A one-dimensional mixture of four Bose gases and one Fermi gas with contact repulsion

Spinless particles fill an infinite line, with ħ = 1, total density 1 and pair potentials λc δ(x − x′). We bound the ground-state energy per particle, E, at λ = 0.02, 0.1, 1 and 10.

Species | Density | Mass | c with A | c with B | c with C | c with D | c with E
A (boson) | 0.3 | 1 | 5 | 3 | 0 | 3 | 0
B (boson) | 0.2 | 2 | 3 | 3 | 1 | 0 | 0
C (boson) | 0.1 | 1.25 | 0 | 1 | 8 | 2 | 2
D (boson) | 0.3 | 2 | 3 | 0 | 2 | 5 | 2
E (fermion) | 0.1 | 1.25 | 0 | 0 | 2 | 2 | –

Bounds on E and e(γ) are rounded outwards (lower ones down, upper ones up). Gaps come from the printed numbers.

A Lieb–Liniger gas of density n, inverse mass μ and coupling g has the energy density μn³e(γ)/2, with γ = g/(μn). Here e rises from γ at weak coupling to π²/3, and is enclosed from its integral equation, at the unrounded γ. The lowest state of any symmetry is bosonic, so this is a lower bound for any set of species that share μ and g. Split H into such pieces, where the μ's of those that hold a species add to at most its 1/mass, and the g's of those that hold a pair to at most its λc. The pieces' energies add to a lower bound. Like fermions never meet, so their coupling counts as ∞.

λ | Piece | n | μ | g | γ | e(γ) ≥ | Energy
0.02 | CDE | 0.5 | 0.14 | 0.04 | 0.571 | 0.4090 | 0.003579
0.02 | AB | 0.5 | 0.4 | 0.04 | 0.200 | 0.1646 | 0.004115
0.02 | AD | 0.6 | 0.36 | 0.06 | 0.278 | 0.2206 | 0.008577
0.02 | BC | 0.3 | 0.0986 | 0.02 | 0.676 | 0.4693 | 0.000625
0.02 | C | 0.1 | 0.5614 | 0.1 | 1.78 | 0.9717 | 0.000273
0.02 | E | 0.1 | 0.66 | ∞ | ∞ | 3.289 | 0.001085
So E ≥ 0.01825. Unused coupling: AB 0.02.
0.1 | CDE | 0.5 | 0.16 | 0.2 | 2.50 | 1.211 | 0.01211
0.1 | AB | 0.5 | 0.41 | 0.2 | 0.976 | 0.6271 | 0.01607
0.1 | AD | 0.6 | 0.339 | 0.3 | 1.47 | 0.8520 | 0.03119
0.1 | BC | 0.3 | 0.0887 | 0.1 | 3.76 | 1.533 | 0.00184
0.1 | C | 0.1 | 0.5513 | 0.5 | 9.07 | 2.240 | 0.00062
0.1 | E | 0.1 | 0.64 | ∞ | ∞ | 3.289 | 0.00105
So E ≥ 0.0628. Unused coupling: AB 0.1.
1 | AB | 0.5 | 0.5 | 2 | 8.00 | 2.146 | 0.0671
1 | AD | 0.6 | 0.5 | 3 | 10.0 | 2.310 | 0.1247
1 | CE | 0.2 | 0.8 | 2 | 12.5 | 2.461 | 0.0079
So E ≥ 0.199. Unused coupling: AB 1, BB 1, BC 1, CC 6, CD 2, DD 2, DE 2.
10 | AB | 0.5 | 0.5 | 21 | 84.0 | 3.1387 | 0.09808
10 | AD | 0.6 | 0.5 | 29 | 96.7 | 3.1579 | 0.17053
10 | CE | 0.2 | 0.8 | 20 | 125 | 3.1870 | 0.01020
So E ≥ 0.2788. Unused coupling: AB 9, AD 1, BB 9, BC 10, CC 60, CD 20, DD 21, DE 20.

From above, a group of species shares one Lieb–Liniger wavefunction, with μ averaged over its particles and g over its pairs. Groups that overlap are independent, and add the mean field λc n n′ for each two of their species. Separate domains divide the line; n is then the density inside one, and its energy is weighted by its share.

λ | Group | Domain (share) | n | μ | g | γ | e(γ) ≤ | Energy
0.02 | AB | 1 (1) | 0.5 | 0.8 | 0.0744 | 0.186 | 0.1542 | 0.007710
0.02 | C | 1 (1) | 0.1 | 0.8 | 0.16 | 2.00 | 1.051 | 0.000420
0.02 | D | 1 (1) | 0.3 | 0.5 | 0.1 | 0.667 | 0.4641 | 0.003133
0.02 | E | 1 (1) | 0.1 | 0.8 | ∞ | ∞ | 3.290 | 0.001316
Mean field adds 0.008600, so E ≤ 0.02118.
0.1 | A | 1 (0.53) | 30/53 | 1 | 0.5 | 0.883 | 0.5807 | 0.02791
0.1 | C | 1 (0.53) | 10/53 | 0.8 | 0.8 | 5.30 | 1.818 | 0.00259
0.1 | E | 1 (0.53) | 10/53 | 0.8 | ∞ | ∞ | 3.290 | 0.00468
0.1 | B | 2 (0.47) | 20/47 | 0.5 | 0.3 | 1.41 | 0.8251 | 0.00747
0.1 | D | 2 (0.47) | 30/47 | 0.5 | 0.5 | 1.57 | 0.8892 | 0.02717
Mean field adds 0.00377, so E ≤ 0.0736.
1 | A | 1 (0.55) | 6/11 | 1 | 5 | 9.17 | 2.249 | 0.1004
1 | CE | 1 (0.55) | 4/11 | 0.8 | ∞ | ∞ | 3.290 | 0.0348
1 | B | 2 (0.45) | 4/9 | 0.5 | 3 | 13.5 | 2.510 | 0.0248
1 | D | 2 (0.45) | 2/3 | 0.5 | 5 | 15.0 | 2.572 | 0.0857
So E ≤ 0.246.
10 | A | 1 (0.55) | 6/11 | 1 | 50 | 91.7 | 3.151 | 0.14062
10 | CE | 1 (0.55) | 4/11 | 0.8 | ∞ | ∞ | 3.290 | 0.03480
10 | B | 2 (0.45) | 4/9 | 0.5 | 30 | 135 | 3.195 | 0.03156
10 | D | 2 (0.45) | 2/3 | 0.5 | 50 | 150 | 3.204 | 0.10680
So E ≤ 0.3138.

Method | λ = 0.02 | λ = 0.1 | λ = 1 | λ = 10
E ≥, pieces of one species (0.04 s per λ) | 0.00921 | 0.0271 | 0.063 | 0.0744
E ≥, pieces of up to two species (0.1 s) | 0.01726 | 0.0591 | 0.199 | 0.2788
E ≥, pieces of up to three species (0.1 s) | 0.01825 | 0.0628 | 0.199 | 0.2788
E ≥, pieces of up to four species (0.2 s) | 0.01825 | 0.0628 | 0.199 | 0.2788
E ≥, pieces of up to five species (0.1 s) | 0.01825 | 0.0628 | 0.199 | 0.2788
E ≤, all independent | 0.02142 | 0.0882 | 0.674 | 6.1745
E ≤, one group | 1.16791 | 1.1680 | 1.168 | 1.1680
E ≤, all apart | 0.06222 | 0.2013 | 0.727 | 1.0739
E ≤, best grouping | 0.02118 | 0.0736 | 0.246 | 0.3138
best gap/upper bound | 14% | 15% | 19% | 11%